A particle in a polyomino of 13 squares with one partition

· · A B C ·
· D E F G H
I J K L M ·

A to M are unit squares. A wall of zero thickness stands between J and K. Bound the lowest eigenvalue λ of the continuum −∇² in the lettered region, with ψ = 0 on its walls. Which shared edges matter most to the lower bound?

Bounds are rounded outwards (lower ones down, upper ones up). Gaps, losses and percentages come from the printed bounds.

Enlarging the region lowers λ, so the enclosing 6×3 box gives λ ≥ π²(1/36 + 1/9) ≥ 1.370. Rounding it into a disc of the same area 13 also lowers it (Faber–Krahn), so λ ≥ 2.4048²π/13 ≥ 1.397. Along a wall-to-wall chord of length ℓ, the kinetic energy is at least π²/ℓ² per unit probability. Summed over the axis-parallel chords through a point, 1/ℓ² is 1/25 + 1/9 = 34/225 in E, F and G; 1/9 + 1/9 = 2/9 in A, B, C, K, L and M; 1/25 + 1/4 = 29/100 in D; 1/4 + 1/4 = 1/2 in J; 1/25 + 1 = 26/25 in H; 1/4 + 1 = 5/4 in I. So λ ≥ 34π²/225 ≥ 1.491.

The inscribed 3×3 rectangle ABCEFGKLM gives λ ≤ 2π²/9 ≤ 2.194. A better trial state mixes the normalized ground states of two rectangles, each extended by zero: u₁ on ABCEFGKLM (3×3, level 2.194) and u₂ on DEFGH (5×1, level 10.27). Where they overlap, (∫uᵢuⱼ, ∫∇uᵢ·∇uⱼ) is (0.648, 0.968) for u₁u₂. These are rounded to the safe side, and ψ = 50u₁ + 3u₂ has ∫ψ² ≥ 2703.4 and ∫|∇ψ|² ≤ 5867.83, so λ ≤ 2.171.

Hersch's method gives each shared edge its own number p, and adds p∫ψ² over that edge to the energy on one side and −p∫ψ² on the other, which changes nothing in total. Each square then separates into intervals with these Robin coefficients at their ends (∞ at walls), and λ is at least the lowest square's level. The table gives each interval's two coefficients and its ground state, with rounded constants and coordinates measured within the square, and adds up the exact levels, each rounded down.

square | x ends: ground state | y ends: ground state | level ≥
A | (∞, −0.39): sin(1.27x) | (−0.89, ∞): sin(0.568(1−y)) | 1.622 + 0.322 = 1.944
B | (0.39, 0.46): cos(0.890x − 0.41) | (−0.58, ∞): sin(1.08(1−y)) | 0.792 + 1.159 = 1.951
C | (−0.46, ∞): sin(1.21(1−x)) | (−0.83, ∞): sin(0.702(1−y)) | 1.455 + 0.492 = 1.947
D | (∞, −1.92): sinh(1.82x) | (2.06, ∞): sin(2.30(1−y)) | −3.321 + 5.294 = 1.973
E | (1.92, −0.45): sin(0.635x + 0.32) | (0.89, 0.89): cos(1.24y − 0.62) | 0.403 + 1.544 = 1.947
F | (0.45, 0.51): cos(0.942x − 0.45) | (0.58, 0.58): cos(1.03y − 0.51) | 0.887 + 1.056 = 1.943
G | (−0.51, 2.83): sin(0.698(1−x) + 0.24) | (0.83, 0.83): cos(1.21y − 0.60) | 0.487 + 1.453 = 1.940
H | (−2.83, ∞): sinh(2.81(1−x)) | (∞, ∞): sin(πy) | −7.894 + 9.869 = 1.975
I | (∞, −2.83): sinh(2.81x) | (∞, ∞): sin(πy) | −7.894 + 9.869 = 1.975
J | (2.83, ∞): sin(2.43(1−x)) | (∞, −2.06): sinh(1.98y) | 5.913 − 3.935 = 1.978
K | (∞, −0.39): sin(1.27x) | (∞, −0.89): sin(0.568y) | 1.622 + 0.322 = 1.944
L | (0.39, 0.46): cos(0.890x − 0.41) | (∞, −0.58): sin(1.08y) | 0.792 + 1.159 = 1.951
M | (−0.46, ∞): sin(1.21(1−x)) | (∞, −0.83): sin(0.702y) | 1.455 + 0.492 = 1.947

Hence λ ≥ 1.940, set by G. Subdividing tightens this. Each row below uses the optimal p on its grid for the lower bound, and Rayleigh–Ritz with piecewise biquadratic functions for the upper one. Graded parts grow as 1:3:5:… from both ends.

parts per side | numbers p | functions | lower | upper | gap/upper | time
1 | 16 | 33 | 1.946 | 2.054 | 5.3% | 8 ms
2 equal | 84 | 169 | 1.974 | 2.041 | 3.3% | 20 ms
4 equal | 376 | 753 | 2.000 | 2.034 | 1.7% | 40 ms
8 equal | 1584 | 3169 | 2.014 | 2.031 | 0.84% | 0.1 s
8 graded | 1584 | 3169 | 2.0219 | 2.0290 | 0.35% | 0.1 s
16 graded | 6496 | 12993 | 2.0264 | 2.0286 | 0.11% | 0.7 s

The certificate's 1.940 closes 84% of the gap between the chords' 1.491 and the upper bound 2.0286.

The undivided squares give 1.946 with optimal p. Here one edge at a time is held at p = 0, a plain Neumann cut, and the others are re-optimized.

edge | size of its best p | λ ≥ | loss
G–H | 2.84 | 1.730 | 0.216
D–E | 1.93 | 1.749 | 0.197
B–F or F–L | 0.58 | 1.818 | 0.128
A–E or E–K | 0.89 | 1.826 | 0.120
F–G | 0.51 | 1.840 | 0.106
E–F | 0.45 | 1.855 | 0.091
C–G or G–M | 0.83 | 1.855 | 0.091
D–J | 2.07 | 1.905 | 0.041
B–C or L–M | 0.46 | 1.924 | 0.022
A–B or K–L | 0.39 | 1.929 | 0.017
I–J | 2.84 | 1.935 | 0.011